A spin-7 Bose gas with collision energies 8, 9, 3, 7, 0, 7, 3, 5: bounds for all particle numbers

N bosons of spin f = 7 share one spatial mode, so each has 15 states. With n_F the number of pairs of total spin F = 0, 2, 4, 6, 8, 10, 12, 14,
H = 8 n₀ + 9 n₂ + 3 n₄ + 7 n₆ + 7 n₁₀ + 3 n₁₂ + 5 n₁₄.
Bound the ground-state energy E_N for every N, and the energy per pair e = lim 2E_N/N².

Bounds are rounded outwards (lower ones down, upper ones up), and the certificate's constant and x_F terms down. Gaps and percentages come from the printed numbers, and pair fractions are rounded to sum to 1.

The energy per pair is linear in the fractions x_F of pairs with each F, and any condensate bounds it from above. In one Zeeman state the x_F are squared Clebsch–Gordan coefficients, and the energies are about 5 for |7⟩, 4.037 for |6⟩, 5.186 for |5⟩, 3.619 for |4⟩, 4.656 for |3⟩, 4.247 for |2⟩, 4.912 for |1⟩ and 4.968 for |0⟩. The lowest has x = (0, 0, 0, 0, 825/3059, 396/2185, 286/1449, 364/1035). Among all superpositions of two Zeeman states, the following have the two lowest interior minima. The state √p |6⟩ + √(1 − p) |1⟩ has at most (109/27) p² + 4.91244 (1 − p)² + 3.75801 p(1 − p), which is at most 3.140 at p = 0.584. The state √p |6⟩ + √(1 − p) |−4⟩ has at most (109/27) p² + 3.61924 (1 − p)² + 6.90342 p(1 − p), which is at most 3.582 at p = 0.223. Varying all 15 amplitudes gives e ≤ 3.074, with x ≈ (0, 0.041, 0.007, 0.022, 0.258, 0.007, 0.423, 0.242).

For k = 1, …, 14, the rank-k multipole's square, N + 2 Σ R_k(F) n_F with the 6j symbol R_k(F) = 15{7 7 F; 7 7 k}, isn't negative. So G_k = Σ R_k(F) x_F ≥ −1/(N − 1), which tends to 0. Minimizing over the x_F under such conditions bounds e from below. Start from e ≥ 0 at x₈ = 1, and each time impose the violated one that gains most. Only the closest runners-up are named, and bounds come from the unrounded minima.
1. G₉ ≈ −x₀ + 0.4508 x₂ − 0.2781 x₄ + 0.2069 x₆ − 0.2348 x₈ + 0.3669 x₁₀ + 0.0921 x₁₂ + 0.0015 x₁₄ is −0.235 there. Imposing G₉ ≥ 0 gives e ≥ 2.155, at x₈ ≈ 0.282 and x₁₂ ≈ 0.718. In its place, G₈ (which was −0.24) would give 1.523, G₁ (which was −0.36) would give 1.428 and G₅ (which was −0.36) would give 1.408.
2. G₂ = (12376 x₀ + 10423 x₂ + 6286 x₄ + 973 x₆ − 3932 x₈ − 6269 x₁₀ − 3302 x₁₂ + 8281 x₁₄)/12376 is −0.281 there. Imposing G₂ ≥ 0 gives e ≥ 2.877, at x₂ ≈ 0.267, x₈ ≈ 0.575 and x₁₂ ≈ 0.158. In its place, G₄ (which was −0.13) would give 2.414 and G₃ (which was −0.21) would give 2.413.
3. G₅ ≈ −x₀ − 0.2982 x₂ + 0.404 x₄ + 0.1767 x₆ − 0.3576 x₈ + 0.0529 x₁₀ + 0.2112 x₁₂ + 0.1291 x₁₄ is −0.252 there. Imposing G₅ ≥ 0 gives e ≥ 2.966, at x₂ ≈ 0.0603, x₈ ≈ 0.2843, x₁₂ ≈ 0.4263 and x₁₄ ≈ 0.2291. In its place, G₈ (which was −0.19) would give 2.964.
4. G₃ = (−18564 x₀ − 12867 x₂ − 2549 x₄ + 6405 x₆ + 7890 x₈ + 81 x₁₀ − 8567 x₁₂ + 8281 x₁₄)/18564 is −0.0155 there. Imposing G₃ ≥ 0 gives e ≥ 2.994, at x₂ ≈ 0.055, x₈ ≈ 0.285, x₁₀ ≈ 0.011, x₁₂ ≈ 0.411 and x₁₄ ≈ 0.238.
All 14 now hold. As Σ x_F = 1,
8 x₀ + 9 x₂ + 3 x₄ + 7 x₆ + 7 x₁₀ + 3 x₁₂ + 5 x₁₄ ≥ 2.9947 + 13.177 G₉ + 1.6924 G₂ + 0.36421 G₅ + 1.8059 G₃ + 18.66 x₀ + 2.911 x₄ + 0.4589 x₆,
so for every N, 2.9947 N(N − 1) − 17.03951 N ≤ 2E_N ≤ 3.074 N(N − 1). This certificate is rounded.

Unrounded, the best condensate has, for k ≤ 8, G₁ ≈ 0.23, G₂ ≈ 0.0034, G₃ ≈ 0.00068, G₄ ≈ 8.2×10⁻⁶, G₅ ≈ 0.024, G₆ ≈ 0.23, G₇ ≈ 0.22, G₈ ≈ 0.023. With its energy rounded up to 3.074, the excess of 0.0793 over 2.9947 comes from the certificate's terms (multiplier times value in the unrounded state), led by 13.177·0.00247 for G₉ (41%), 2.911·0.00705 for x₄ (26%), 0.4589·0.0224 for x₆ (13%), 0.36421·0.0236 for G₅ (11%) and 1.6924·0.00336 for G₂ (7%).

Any q of the bosons have at least the q-particle ground energy, so that energy per pair also bounds e. It can be taken for the plain H, or after subtracting the best multiples of the G_k.
q | levels | e ≥, plain | e ≥, with G_k | gap | time
2 | 8 | 0.000 | 2.994 | 5.7% | 3 ms
3 | 32 | 1.304 | 2.994 | 5.7% | 0.2 s
4 | 126 | 2.113 | 2.995 | 5.6% | 0.8 s
Gaps are shares of 269/60 − 3.074, the gain over the mean pair energy. So 2.995 ≤ e ≤ 3.074, with the lower bound from the row q = 4, whose own certificate isn't printed. With the energy capped at that upper bound, the linear program proves that the optimal condensate has x₀ ≤ 0.005 and a spin per boson, √(56 G₁), of 2.62 to 4.74.

At finite N, the bounds on E_N are:
N | ≥ (same certificate) | ≥ (linear program at this N) | ≤ (diagonalization) | ≤ (condensate)
4 | −16.2 | 0.7 | 12.7 | 18.5
5 | −12.7 | 6.0 | 23.7 | 30.8
6 | −6.2 | 13.8 | 38.1 | 46.2
8 | 15.6 | 38.4 | 75.8 | 86.1